7 to 105 fermions held together by a power-law potential

N identical fermions move in the three-dimensional continuum at zero total momentum, with H = Σpᵢ²/2m + Σv(rᵢⱼ) over all pairs and v(r) = r^(3/2). Units are ħ = m = 1. They have three spin states. Bound the bottom E of the spectrum when these hold 3 + 2 + 2, 3 + 3 + 3, 7 + 7 + 6 or 35 + 35 + 35 particles.

Bounds are rounded outwards (lower ones down, upper ones up), with each boson energy in the summary rounded up. Gaps come from the printed numbers.

Pairs. At zero total momentum H is the sum over pairs of ap² + v with a = 2/N (Hall–Post), so an even pair is above that operator's lowest even level, and an odd pair above its lowest odd one. Even pairs outnumber odd ones by at most Σ(column − row) over the Young diagram whose columns are the spin populations.
Stars. H is also half the sum, over each choice of a central particle, of the others moving independently around it in ap² + v with a = 1/(N − 1) (Lévy-Leblond). They must fill its levels by Pauli's rule. Let Fₙ be the sum of the lowest n states; labels such as 1p count the levels within a partial wave. A spin state with n particles then contributes [(N − n)Fₙ + nFₙ₋₁]/2.
Upper bounds come from determinants of oscillator orbitals, the lowest being exp(−r²/2s), filled in the order x, y, z, xx, xy, xz, yy, …. With Q quanta, their internal kinetic energy is (Q + (3/2)(N − 1))/2s, and their potential energy is a sum of Talmi integrals Iₖ, the means of v in the densities r²ᵏ exp(−r²/2s). As v is concave in r², any tangent α + λr² lies above it, and that solvable problem bounds E from the same side (envelope theory).

N = 3 + 2 + 2. At a = 2/7 the even and odd levels are at least 1.583 and 2.484. The diagram gives 1, so at least 10 of the 21 pairs are odd, and E ≥ 11 × 1.583 + 10 × 2.484 ≥ 42.25. At a = 1/6 the lowest states are at or above 1.256 (1s) and 1.972 (1p ×3), so E ≥ 2 F₃ + 6.5 F₂ + 2 F₁ = 2 × 5.200 + 6.5 × 3.228 + 2 × 1.256 ≥ 33.89. The determinant has Q = 4 and ⟨H⟩ = 6.5/s + (39/4)I₀ + (17/2)I₁ + (11/4)I₂. At s = 0.331, I₀, I₁, … ≈ 0.9382739, 1.407411, 1.829634, so ⟨H⟩ ≈ 19.6375 + 26.1427 and E ≤ 45.79. The tangent at r = 1.18 has α ≈ 0.3205 and λ ≈ 0.6904, so E ≤ 21α + 13√(14λ) ≤ 47.15.

N = 3 + 3 + 3. At a = 2/9 the even and odd levels are at least 1.421 and 2.231. The diagram gives 0, so at least 18 of the 36 pairs are odd, and E ≥ 18 × 1.421 + 18 × 2.231 ≥ 65.73. At a = 1/8 the lowest states are at or above 1.110 (1s) and 1.743 (1p ×3), so E ≥ 9 F₃ + 4.5 F₂ = 9 × 4.596 + 4.5 × 2.853 ≥ 54.20. The determinant has Q = 6 and ⟨H⟩ = 9/s + 15I₀ + 15I₁ + 6I₂. At s = 0.288, I₀, I₁, … ≈ 0.8453, 1.268, 1.648, so ⟨H⟩ ≈ 31.25 + 41.59 and E ≤ 72.84. The tangent at r = 1.12 has α ≈ 0.2963 and λ ≈ 0.7087, so E ≤ 36α + 18√(18λ) ≤ 74.96.

N = 7 + 7 + 6. At a = 1/10 the even and odd levels are at least 1.009 and 1.584. The diagram gives −38, so at least 114 of the 190 pairs are odd, and E ≥ 76 × 1.009 + 114 × 1.584 ≥ 257.2. At a = 1/19 the lowest states are at or above 0.766 (1s), 1.203 (1p ×3), 1.581 (2s) and 1.615 (1d ×5), so E ≥ 13 F₇ + 14 F₆ + 3 F₅ = 13 × 9.186 + 14 × 7.571 + 3 × 5.956 ≥ 243.2. The determinant has Q = 25 and ⟨H⟩ = 26.75/s + (3119/64)I₀ + (1403/16)I₁ + (353/32)I₂ + (479/16)I₃ + (807/64)I₄. At s = 0.189, I₀, I₁, … ≈ 0.61632, 0.92448, 1.2018, 1.4594, 1.7026, so ⟨H⟩ ≈ 141.53 + 189.52 and E ≤ 331.1. The tangent at r = 1.02 has α ≈ 0.2575 and λ ≈ 0.7426, so E ≤ 190α + 53.5√(40λ) ≤ 340.6.

N = 35 + 35 + 35. At a = 2/105 the even and odd levels are at least 0.4959 and 0.7785. The diagram gives −1680, so at least 3570 of the 5460 pairs are odd, and E ≥ 1890 × 0.4959 + 3570 × 0.7785 ≥ 3716. At a = 1/104 the lowest states are at or above 0.3700 (1s), 0.5808 (1p ×3), 0.7631 (2s), 0.7795 (1d ×5), 0.9517 (2p ×3), 0.9701 (1f ×7), 1.1240 (3s), 1.1355 (2d ×5) and 1.1546 (1g ×9), so E ≥ 105 F₃₅ + 52.5 F₃₄ = 105 × 33.6117 + 52.5 × 32.4571 ≥ 5233. The determinant has Q = 315 and ⟨H⟩ ≈ 235.5/s + 27165 s^(3/4). At s = 0.0782, ⟨H⟩ ≈ 3012 + 4017 and E ≤ 7029. The tangent at r = 0.829 has α ≈ 0.18870 and λ ≈ 0.82373, so E ≤ 5460α + 471√(210λ) ≤ 7226.

Summary. The first bound puts every pair in the even level. The gap is between the best lower bound and the upper one, relative to the trial state's kinetic energy.
N | no Pauli rule | parity | stars | upper bound | gap
3 + 2 + 2 | 33.24 | 42.25 | 33.89 | 45.79 | 18% (parity)
3 + 3 + 3 | 51.15 | 65.73 | 54.20 | 72.84 | 23% (parity)
7 + 7 + 6 | 191.7 | 257.2 | 243.2 | 331.1 | 52% (parity)
35 + 35 + 35 | 2707 | 3716 | 5233 | 7029 | 60% (stars)
Subtracting the energy of a Gaussian state of as many bosons proves that antisymmetry costs at least 42.25 − 33.28 = 8.97 for N = 7, 65.73 − 51.22 = 14.51 for N = 9, 257.2 − 192.0 = 65.2 for N = 20 and 5233 − 2711 = 2522 for N = 105.